Frustrating spins 5/2 on a pair of edge-sharing tetrahedra

All 6 sites have spin s = 5/2. H = Σ J Sᵢ·Sⱼ over 11 bonds:
J = 1 on 1–3, 1–6, 2–3, 2–6, 3–4, 5–6
J = x on 1–2, 1–4, 1–5, 2–4, 2–5
As x rises from 0, bound the first point x* at which the ground state's total spin changes.

Bounds are rounded outwards (lower ones down, upper ones up), and the intercepts and slopes of the states' lines are rounded up. Percentages come from the printed bounds.

Write H = A + xB. For x ≤ 0, Lieb–Mattis applies to the sublattices {1,2,4,5} and {3,6}, of spins 4×5/2 = 10 and 2×5/2 = 5, so S = 5. Let E be the lowest energy with S = 5, and F that of the other 15 sectors. Certified diagonalization (0.5 s) gives, at x = 0:
S | multiplets | energy ≥ | slope ⟨B⟩ ≤
1 | 315 | −34.422 | 9.634
2 | 475 | −36.517 | 14.875
3 | 575 | −38.493 | 20.095
4 | 609 | −40.373 | 25.334
5 | 581 | −42.168 | 30.600
6 | 505 | −37.793 | 30.365
7 | 405 | −32.675 | 30.108
8 | 300 | −26.799 | 29.860
The 8 sectors left out have energy ≥ −32.165.

Split B into solvable pieces, with S(…) summing spins:
  0.5 S(1,2)·S(4,5) ≥ −0.5×5×(5 + 1) = −15
  0.25 S(1,2,4)² ≥ 0.25×(1/2)×(3/2) = 0.1875; likewise S(1,2,5)²
Pairs in several pieces get their full J: 2×0.5 = 1 on 1–2, 1–4 (and pairs equivalent by symmetry). Subtract the squares' s(s+1) terms, 1.5×8.75 = 13.125. So B ≥ −15 + 2×0.1875 − 13.125 = −27.75. By Weyl, F ≥ −40.373 − 27.75x while E's state at x = 0 gives E ≤ −42.167 + 30.6x, so x* ≥ 1.794/58.35 ≥ 0.0307.

E and F are concave, so they lie above their chords and below their states' lines ⟨A⟩ + x⟨B⟩. The spin holds while one of E's lines is under F's chords, and has changed once one of F's lines is under E's chords. A coarse scan first finds the spin changed at x = 0.5, so start there.
x = 0.5: E ≥ −27.366 with line −38.871 + 23.012x, and F ≥ −30.679 (S = 0) with line −31.233 + 1.11x.
  −42.167 + 30.6x minus F's chord is −1.794 at 0 and 3.812 at 0.5, so x* ≥ 0.5×1.794/5.606 ≥ 0.16.
  −31.233 + 1.11x minus E's chord is 10.935 at 0 and −3.312 at 0.5, so x* ≤ 0.5×10.935/14.247 ≤ 0.39.
x = 0.3: E ≥ −33.07 with line −42.034 + 29.885x, and F ≥ −32.857 (S = 4) with line −40.248 + 24.643x.
  [0, 0.3] is safe: at worst, at 0.3, −33.068 < −32.857.
  −42.034 + 29.885x minus F's chord is −0.2115 at 0.3 and 3.5875 at 0.5, so x* ≥ 0.3 + 0.2×0.2115/3.799 ≥ 0.311.
  −40.248 + 24.643x minus E's chord is 0.2149 at 0.3 and −0.5605 at 0.5, so x* ≤ 0.3 + 0.2×0.2149/0.7754 ≤ 0.356.
x = 0.38: E ≥ −30.7 with line −41.832 + 29.299x, and F ≥ −31.192 (S = 3) with line −36.197 + 13.175x.
  −42.034 + 29.885x minus F's chord is −0.2115 at 0.3 and 0.5143 at 0.38, so x* ≥ 0.3 + 0.08×0.2115/0.7258 ≥ 0.323.
  −40.248 + 24.643x minus E's chord is 0.2149 at 0.3 and −0.18366 at 0.38, so x* ≤ 0.3 + 0.08×0.2149/0.39856 ≤ 0.344.
x = 0.33: E ≥ −32.1755 with line −41.981 + 29.714x, and F ≥ −32.1188 (S = 4) with line −40.2038 + 24.5004x.
  [0.3, 0.33] is safe: at worst, at 0.33, −32.175 < −32.119.
  −41.981 + 29.714x minus F's chord is −0.05658 at 0.33 and 0.50232 at 0.38, so x* ≥ 0.33 + 0.05×0.05658/0.5589 ≥ 0.3350.
  −40.2038 + 24.5004x minus E's chord is 0.056832 at 0.33 and −0.193648 at 0.38, so x* ≤ 0.33 + 0.05×0.056832/0.25048 ≤ 0.3414.
x = 0.345: E ≥ −31.7306 with line −41.9461 + 29.6104x, and F ≥ −31.7519 (S = 4) with line −40.1755 + 24.4163x.
  −41.9461 + 29.6104x minus F's chord is −0.055868 at 0.33 and 0.021388 at 0.345, so x* ≥ 0.33 + 0.015×0.055868/0.077256 ≥ 0.3408.
  −40.1755 + 24.4163x minus E's chord is 0.057379 at 0.33 and −0.0212765 at 0.345, so x* ≤ 0.33 + 0.015×0.057379/0.0786555 ≤ 0.3410.

So 0.3408 ≤ x* ≤ 0.3410. The width is 0.059% of the lower end, and Weyl's bound reached 9.0% of that end. To first order in x, S = 4 would cross at (−40.373 + 42.168)/(30.6 − 25.334) ≈ 0.341. Classical spins start to cant near 0.333. Further diagonalization finds a ground state with S = 4 at x = 0.342; S = 0 at x = 0.5; S = 3, 4 or 5 (tied to rounding) at x = 1; S = 5 at x = 1.5, 2, 3, 5 and 10.